Casimir bounds for spins 1/2 on a polyhedron of 8 triangles, 2 quadrilaterals and 4 pentagons

All 14 sites have spin s = 1/2. H = Σ J Sᵢ·Sⱼ over 26 bonds:
J = 2 on 1–4, 2–3, 2–9, 4–6, 5–10, 6–12, 7–8, 9–14, 11–12, 13–14
J = 1 on 1–2, 1–8, 2–8, 3–4, 3–5, 4–5, 5–6, 6–7, 7–12, 7–13, 8–9, 9–10, 10–11, 10–14, 11–14, 12–13
Bound E₀, the lowest of its 16,384 energies, by splitting H into solvable pieces.

Bounds are rounded outwards (lower ones down, upper ones up). Gaps, the slack and its shares come from the printed numbers.

If H is a sum of pieces, E₀ is at least the sum of their lowest eigenvalues. S(A) sums the spins on the sites A, so S(A)² = Σ s(s+1) + 2Σ Sᵢ·Sⱼ. Two such spins of sizes a and b, coupled to c (written a ⊗ b → c), have S(A)·S(B) = [c(c+1) − a(a+1) − b(b+1)]/2. Images are under the 4 symmetries generated by (1 3)(2 4)(5 8)(6 9)(7 10)(11 13)(12 14) and (1 11)(2 14)(3 13)(4 12)(5 7)(8 10).

Minimizing each bond, E₀ ≥ −16×(1/2)×(1/2 + 1) − 10×2×(1/2)×(1/2 + 1) = −27. That would need S₂·S(1,3,8,9) = −4×0.75 = −3, below its minimum −1.5.

A star is a site with some of its neighbours. A linear program shares the couplings among stars:
  S₅·S(3,4,6,10) ≥ −(1/2)×(2 + 1) = −1.5; likewise S₇·S(6,8,12,13), S₈·S(1,2,7,9) and S₁₀·S(5,9,11,14)
  S₂·S(1,3,9) ≥ −(1/2)×(3/2 + 1) = −1.25; likewise S₄·S(1,3,6), S₁₂·S(6,11,13) and S₁₄·S(9,11,13)
  S₂·S(3,9) ≥ −(1/2)×(1 + 1) = −1; likewise S₄·S(1,6), S₁₂·S(6,11) and S₁₄·S(9,13)
Pairs in several pieces get their full J: 2×1 = 2 on 1–4, 2–9, 5–10 (and pairs equivalent by symmetry). So E₀ ≥ −4×1.5 − 4×1.25 − 4×1 = −15. Triangles such as S(1,2,8)² gain nothing. Bicliques such as S(1,3)·S(2,4) gain nothing.

Any state's mean energy bounds E₀ from above. A collinear state with 2, 4, 5, 7, 12, 14 down frustrates 1–8, 4–5, 7–12, 8–9, 9–10, 10–11 and gives −10×0.5 − 10×0.25 + 6×0.25 = −6. In a coupled state Sᵢ acts as gᵢS(A) (projection theorem), with g = 1 at first. Joining A to B adds the energy K times the product S(A)·S(B), where K = Σ J gᵢgⱼ over the bonds between them:
  Align S(1,3) to 1: g = 1/2.
  Align S(6,11) to 1: g = 1/2.
  Align S(9,13) to 1: g = 1/2.
  S₅ with S₁₀, 1/2 ⊗ 1/2 → 0: product (0 − 0.75 − 0.75)/2 = −0.75, K = 2, energy −1.5.
  S(9,13) with S₁₄, 1 ⊗ 1/2 → 1/2: product (0.75 − 2 − 0.75)/2 = −1, K = 2×2×(1/2) = 2, energy −2; g scales by (2 − 1)/0.75 = 4/3 and −1/3.
  S(1,3) with S(9,13,14), 1 ⊗ 1/2 → 3/2: product (3.75 − 2 − 0.75)/2 = 0.5, K = 0, energy 0; g scales by (2 + 0.5)/3.75 = 2/3 and 1/3.
  S₇ with S₈, 1/2 ⊗ 1/2 → 0: product (0 − 0.75 − 0.75)/2 = −0.75, K = 2, energy −1.5.
  S(1,3,9,13,14) with S₂, 3/2 ⊗ 1/2 → 1: product (2 − 3.75 − 0.75)/2 = −1.25, K = 1×(1/3) + 2×(1/3) + 2×(2/9) = 13/9, energy −65/36; g scales by (3.75 − 1.25)/2 = 5/4 and −1/4.
  S(6,11) with S₁₂, 1 ⊗ 1/2 → 1/2: product (0.75 − 2 − 0.75)/2 = −1, K = 2×2×(1/2) = 2, energy −2; g scales by (2 − 1)/0.75 = 4/3 and −1/3.
  S(1,2,3,9,13,14) with S(6,11,12), 1 ⊗ 1/2 → 3/2: product (3.75 − 2 − 0.75)/2 = 0.5, K = 1×(−1/3)×(5/18) + 1×(−5/36)×(2/3) = −5/27, energy −5/54; g scales by (2 + 0.5)/3.75 = 2/3 and 1/3.
  S(1,2,3,6,9,11,12,13,14) with S₄, 3/2 ⊗ 1/2 → 1: product (2 − 3.75 − 0.75)/2 = −1.25, K = 2×(5/18) + 1×(5/18) + 2×(2/9) = 23/18, energy −115/72.
So E₀ ≤ −2×1.5 − 2×2 − 65/36 − 5/54 − 115/72 = −2267/216, with S = 1 carried by S(1,2,3,4,6,9,11,12,13,14).

method | certified E₀ | relative gap to −11.519
26 bonds | ≥ −27.000 | 134%
+ 126 stars | ≥ −15.000 | 30%
+ 8 triangles | ≥ −15.000 | 30%
+ 6 bicliques | ≥ −15.000 | 30%
+ mixtures of S(A)², S(B)², S(A)·S(B) on pairs, ≤ 6 connected sites, stars or bicliques (0.2 s) | ≥ −13.343 | 16%
SDP, ⟨O†O⟩ ≥ 0 for O linear in the spins (28 moments, <0.1 s) | ≥ −19.537 | 70%
SDP, O quadratic (823 moments, 0.8 s) | ≥ −11.684 | 1.4%
collinear | ≤ −6.000 | 48%
coupled | ≤ −10.495 | 8.9%
diagonalization (blocks ≤ 1001, 0.8 s) | −11.520 to −11.519 | 0

Uncertified ⟨Sᵢ·Sⱼ⟩, averaged over images, in the ground state (coupled state in brackets): −0.223 (−0.214) on 1–2, −0.525 (−0.441) on 1–4, −0.060 (0.000) on 1–8, −0.044 (0.000) on 2–8, −0.376 (−0.389) on 2–9, −0.030 (0.000) on 5–6, −0.719 (−0.750) on 5–10. The last split's slack, −11.519 + 15 = 3.481, divides among its pieces by how far their means in that state (from unrounded correlations) exceed their minima:
piece | mean | minimum | share with images
S₅·S(3,4,6,10) | −0.853 | −1.5 | 74%
S₂·S(1,3,9) | −1.125 | −1.25 | 14%
S₂·S(3,9) | −0.902 | −1 | 11%
Rounding makes the shares total 99%.

Diagonalization finds S = 1 for the ground state. It puts other total spins, led by 0, above −10.941, so at least 0.578 higher.